A particle on a strip of four triangles with one lead

A particle hops with amplitude −1 along the bonds 1–2, 1–3, 2–3, 2–4, 3–4, 3–5, 4–5, 4–6, 5–6, and along semi-infinite chains: one at site 5. The graph's sites have energies ε, and the chains' sites 0. Is the bottom of the spectrum, E₀, a bound state below the band edge −2?
  (a) ε = (1, 2, 1, 2, 1, 0)
  (b) ε = (0, 0, 0, 0, 0, 0)
  (c) ε = (1, 1, 1, 0, 0, 0)
  (d) ε = (1, −1, 0, 0, −1, 0)

Bounds are rounded outwards (lower ones down, upper ones up). Percentages come from the rounded numbers as printed.

(a) No hopping is positive, so for any positive ψ, H minus the ratios Hψ/ψ is a sum of squares. The least ratio is therefore a lower bound, even if ψ is not normalizable. Let ψ change by a factor x with each step out along a chain, where the ratio is then −x − 1/x. With x = 2/3 and ψ = (6, 7, 12, 11, 14, 12), Hψ on the graph is
  6 − 7 − 12 = −13, 14 − 6 − 12 − 11 = −15, 12 − 6 − 7 − 11 − 14 = −26, 22 − 7 − 12 − 14 − 12 = −23, 14 − 12 − 11 − 12 − 28/3 = −91/3, −11 − 14 = −25
The least ratio is −13/6 there and −13/6 outside, so E₀ ≥ −13/6 ≥ −2.1667.

For an upper bound, take x = 2/3 and ψ = (3, 4, 7, 6, 8, 7). A chain at site i has the amplitudes ψᵢx, ψᵢx², …, which add ψᵢ²x²/(1 − x²) to the squared norm and −2ψᵢ²x/(1 − x²) to the energy. Over the chains Σψᵢ² = 64, so ⟨H⟩ = [−2(12 + 21 + 28 + 24 + 42 + 56 + 48 + 42 + 56) + 9 + 32 + 49 + 72 + 64 − 64·(12/5)]/[223 + 64·(4/5)] = −976/457 ≤ −2.1356. As that is below −2, the particle binds.

Hence −2.1667 ≤ E₀ ≤ −2.1356, a gap of 23% of the trial state's binding energy (2.1356 − 2 = 0.1356). Numerically (uncertified) E₀ ≈ −2.1411, so the lower bound has 82% of the slack.

(b) With x = 3/8 and ψ = (11, 15, 19, 19, 17, 11), Hψ is
  −15 − 19 = −34, −11 − 19 − 19 = −49, −11 − 15 − 19 − 17 = −62, −15 − 19 − 17 − 11 = −62, −19 − 19 − 11 − 51/8 = −443/8, −19 − 17 = −36
The least ratio is −36/11 there and −73/24 outside, so E₀ ≥ −36/11 ≥ −3.2728.

For an upper bound, take x = 1/3 and ψ = (5, 7, 9, 9, 8, 5). Over the chains Σψᵢ² = 64, so ⟨H⟩ = [−2(35 + 45 + 63 + 63 + 81 + 72 + 72 + 45 + 40) − 64·(3/4)]/[325 + 64·(1/8)] = −120/37 ≤ −3.2432. As that is below −2, the particle binds.

Hence −3.2728 ≤ E₀ ≤ −3.2432, a gap of 2.4% of the trial state's binding energy (3.2432 − 2 = 1.2432). Numerically E₀ ≈ −3.2440, so the lower bound has 97% of the slack.

(c) With x = 2/5 and ψ = (8, 13, 18, 25, 24, 17), Hψ is
  8 − 13 − 18 = −23, 13 − 8 − 18 − 25 = −38, 18 − 8 − 13 − 25 − 24 = −52, −13 − 18 − 24 − 17 = −72, −18 − 25 − 17 − 48/5 = −348/5, −25 − 24 = −49
The least ratio is −38/13 there and −29/10 outside, so E₀ ≥ −38/13 ≥ −2.9231.

For an upper bound, take x = 2/5 and ψ = (2, 3, 4, 6, 6, 4). Over the chains Σψᵢ² = 36, so ⟨H⟩ = [−2(6 + 8 + 12 + 18 + 24 + 24 + 36 + 24 + 24) + 4 + 9 + 16 − 36·(20/21)]/[117 + 36·(4/21)] = −2501/867 ≤ −2.8846. As that is below −2, the particle binds.

Hence −2.9231 ≤ E₀ ≤ −2.8846, a gap of 4.4% of the trial state's binding energy (2.8846 − 2 = 0.8846). Numerically E₀ ≈ −2.8913, so the lower bound has 83% of the slack.

(d) With x = 1/3 and ψ = (9, 20, 21, 22, 25, 13), Hψ is
  9 − 20 − 21 = −32, −20 − 9 − 21 − 22 = −72, −9 − 20 − 22 − 25 = −76, −20 − 21 − 25 − 13 = −79, −25 − 21 − 22 − 13 − 25/3 = −268/3, −22 − 25 = −47
The least ratio is −76/21 there and −10/3 outside, so E₀ ≥ −76/21 ≥ −3.6191.

For an upper bound, take x = 1/3 and ψ = (3, 7, 7, 7, 8, 4). Over the chains Σψᵢ² = 64, so ⟨H⟩ = [−2(21 + 21 + 49 + 49 + 49 + 56 + 56 + 28 + 32) + 9 − 49 − 64 − 64·(3/4)]/[236 + 64·(1/8)] = −437/122 ≤ −3.5819. As that is below −2, the particle binds.

Hence −3.6191 ≤ E₀ ≤ −3.5819, a gap of 2.4% of the trial state's binding energy (3.5819 − 2 = 1.5819). Numerically E₀ ≈ −3.5859, so the lower bound has 89% of the slack.